Two electrons on a sphere, between two solvable couplings

Two electrons on the surface of a sphere in ℝ³ have H = −½(∇₁² + ∇₂²) + V, with V = 2/r along the chord r, for unit radius. For a radius of 2 bohr the energy is E/4 hartree. E is the lowest level of symmetry ¹S, whose states are functions of r alone.

Bounds are rounded outwards (lower ones down, upper ones up), and λ's fraction of the way between the solvable couplings is rounded down. Relative errors come from the printed numbers.

Write the state as f(r) times the free state with orbital momenta 0 and 0. On f, H = K + V, and means ⟨…⟩ have the weight r on [0, 2]. Here Krᵏ = ¼k(k + 2) rᵏ − k² rᵏ⁻². With V = λ/r and ε = E, f = Σcₖrᵏ needs k²cₖ = λcₖ₋₁ + [¼(k − 2)k − ε]cₖ₋₂, with c₀ = 1.

To end at degree 1 the series needs ε = 3/4, and then c₁ = λ and c₂ = −3/16 + (1/4)λ². The largest zero of c₂, λ² = 3/4, λ ≈ 0.866025, gives the nodeless ground state f ≈ 1 + 0.8660r.

To end at degree 2 the series needs ε = 2, and then c₁ = λ, c₂ = −1/2 + (1/4)λ² and c₃ = −(7/36)λ + (1/36)λ³. The largest zero of c₃, λ² = 7, λ ≈ 2.64575, gives likewise f ≈ 1 + 2.646r + 1.250r².

ε(λ) is concave, being a minimum of linear functions, and λ = 2 lies at least 0.63716 of the way from 0.866025 to 2.64575, so ε ≥ 3/4 + 0.63716 × 5/4 ≥ 1.546. The two exact states, used as trial states, give the tangents 3/4 + 1.133975 × 0.77599 ≤ 1.6300 and 2 − 0.64575 × 0.65754 ≤ 1.5754, whose slopes are their means of 1/r.

At λ = 2 itself, take ε = 1.4, the best from a scan, and stop at degree 2, working with exact coefficients and rounding only for display:
f ≈ 1 + 2r + 0.65r²
(K + V − 1.4)f ≈ 0.3900r².
Both are positive, so Barta gives ε ≥ 1.4.

⟨Krᵏ⟩ = 0 and ⟨r⟩ = 4/3 give ⟨r²⟩ = 2, ⟨r³⟩ = 16/5 and ⟨r⁴⟩ = 16/3. So Barta's unrounded f has ⟨f²⟩ ≈ 27.507, mean 1.4 + 0.1682501 and variance 0.001183. The series ends at degree 3 with one change of sign at λ ≈ 1.415, where the second level is therefore at least 15/4, and it rises with λ, so Temple subtracts 0.001183/(15/4 − 1.5682501).

Against the estimate ε ≈ 1.56783518 from 14 powers:
method | ε | relative error
chord | ≥ 1.546 | 1.4%
series of degree 2 | ≥ 1.4 | 11%
Temple | ≥ 1.56770 | 0.0086%
better tangent | ≤ 1.5754 | 0.48%
mean of Barta's f | ≤ 1.56826 | 0.027%
Hence 1.56770 ≤ E ≤ 1.56826.